The vertical singlet–triplet gap of selenophene, by partitioning

Selenophene, C₄H₄Se, is the planar ring Se–CH–CH–CH–CH, numbered 1 to 5 in that order. The ring atoms lie on a circle in the yz plane, with z pointing from its centre to Se1 and numbers increasing from +z towards +y, and outside bonds are radial. Its bonds, and their symmetric copies, are Se1–C2 = 1.86, C2–C3 = 1.38, C3–C4 = 1.43 and C–H = 1.09 Å. Ĥ is the Coulomb Hamiltonian of 6 π electrons (56 more are frozen) in 5 orbitals: π₁² π₂² π₃² of Hartree–Fock (RHF) in cc-pVDZ, and the 2 virtual π combinations closest to the STO-3G space. Its rounded integrals define a finite-basis problem, not the continuum one. Energies are in mEh, with totals counted from E(RHF) = −2553.578 Eh. The Fock levels are π₁ −499 (24% on Se1), π₂ −327 (36% each on C2 and C5), π₃ −324 (64% on Se1), π₄ 205 (32% each on C2 and C5) and π₅ 359 (36% each on C3 and C4). Percentages are uncertified weights of orbitals on atoms and, below, of vectors in excitations i → a of the RHF determinant (only the largest are listed). The active orbitals are then relaxed to minimize the mean energy of the two states below (CASSCF), and keep their names.

Bound G = E(triplet) − E(singlet) between the lowest states of each spin in these orbitals (labels in C₂v), from growing sets of perturbatively selected configurations. Bounds are rounded outwards. Widths are taken from the printed bounds; other table entries, intermediate steps and diagnostics use unrounded values.

As an exception, the bounds on G come from the printed bounds on the two energies. The Ritz bound U is rounded up.

Each set starts from the heaviest configuration in its spin's lowest state, as found by an untimed diagonalization. The kept configurations give a Ritz bound U, with residual r. Replacing Ĥ's block among the others by anything smaller gives a lower bound, as a small Schur complement. Two choices are a flat floor q, and a scaled diagonal U + κ(D − U), with D each configuration's mean energy. The best q and κ are found from that whole block, and proved by Cholesky factorizations. For small r, the scaled bound is usually about U − e₂/κ, where e₂ = Σr²/(D − U) is the second-order correction.

The singlet (28 ¹A₁ states) starts from RHF's occupations. Its largest second-order terms are 14.1 (π₂² → π₄²), 8.60 (π₁ π₂ → π₄ π₅) and 7.42 (π₂ π₃ → π₄ π₅). With a residual norm of 181.08 and q = 173, the flat bound is 87.87 − √(85.13² + 181.08²) ≈ −112.3.
kept | ms | U | ‖r‖ | q | flat bound | e₂ | κ | scaled bound | state that limits κ
1 | 5 | 2.8 | 181 | 173 | −112.3 | 47.7 | 0.35 | −93.2 | 20% π₃ → π₄
2 | 3 | −10.9 | 168 | 180 | −110.5 | 35.1 | 0.41 | −82.2 | 37% π₃ → π₄
4 | 5 | −23.8 | 144 | 192 | −103.1 | 25.3 | 0.48 | −73.1 | 44% π₃ → π₄
6 | 5 | −32.2 | 123 | 216 | −93.2 | 16.3 | 0.56 | −63.1 | 45% π₃ → π₄
9 | 3 | −40.6 | 87.0 | 220 | −72.8 | 7.25 | 0.58 | −54.3 | 53% π₃ → π₄
13 | 4 | −47.3 | 48.6 | 249 | −56.6 | 1.83 | 0.69 | −50.2 | 54% π₃ → π₄
With 9 kept, the scaled bound is 4.8 under the uncertified −49.550, and the flat one 23. Plain U − e₂ is no bound: with 1 kept it gives −44.9, above that −49.550.

The triplet (24 ³B₂ states) starts from π₂ → π₄. Its largest second-order terms are 18.1 (π₁ → π₅), 7.70 (π₁ π₂ → π₄²) and 6.44 (π₂² → π₄ π₅). With a residual norm of 159.19 and q = 229, the flat bound is 183.87 − √(45.13² + 159.19²) ≈ 18.4.
kept | ms | U | ‖r‖ | q | flat bound | e₂ | κ | scaled bound | state that limits κ
1 | 4 | 138.8 | 159 | 229 | 18.4 | 53.9 | 0.27 | 34.1 | 33% π₃ → π₅
2 | 3 | 121.5 | 142 | 264 | 32.8 | 35.2 | 0.41 | 56.8 | 32% π₃ → π₅
3 | 3 | 113.7 | 136 | 335 | 48.6 | 26.1 | 0.49 | 66.8 | 21% π₂² → π₄ π₅
5 | 3 | 104.3 | 121 | 352 | 53.6 | 18.8 | 0.56 | 72.5 | 31% π₂ π₃ → π₄²
8 | 3 | 94.5 | 97.4 | 368 | 61.2 | 10.6 | 0.64 | 77.6 | 48% π₂ π₃ → π₄²
11 | 2 | 89.5 | 74.4 | 369 | 68.0 | 6.98 | 0.66 | 78.1 | 50% π₂ π₃ → π₄²
With 8 kept, the scaled bound is 2.8 under the uncertified 80.424, and the flat one 19. Plain U − e₂ is no bound: with 1 kept it gives 84.9, above that 80.424. Ignoring the signs outside the kept 8, as Gershgorin's discs do, would cut κ from 0.64 to 0.30.

Factorizations show that no other symmetry of either spin in this space falls below its bound. Row by row, with the better lower bound, G lies in [31.3, 232.0], [67.7, 203.7], [90.6, 186.8], [104.7, 167.4], [118.2, 148.8] and [125.4, 139.7]. The last is [3.41, 3.81] eV, with a width of 11% of the uncertified |G| = 130.0 mEh. In this space the singlet is lower, as row 1 is the first to show.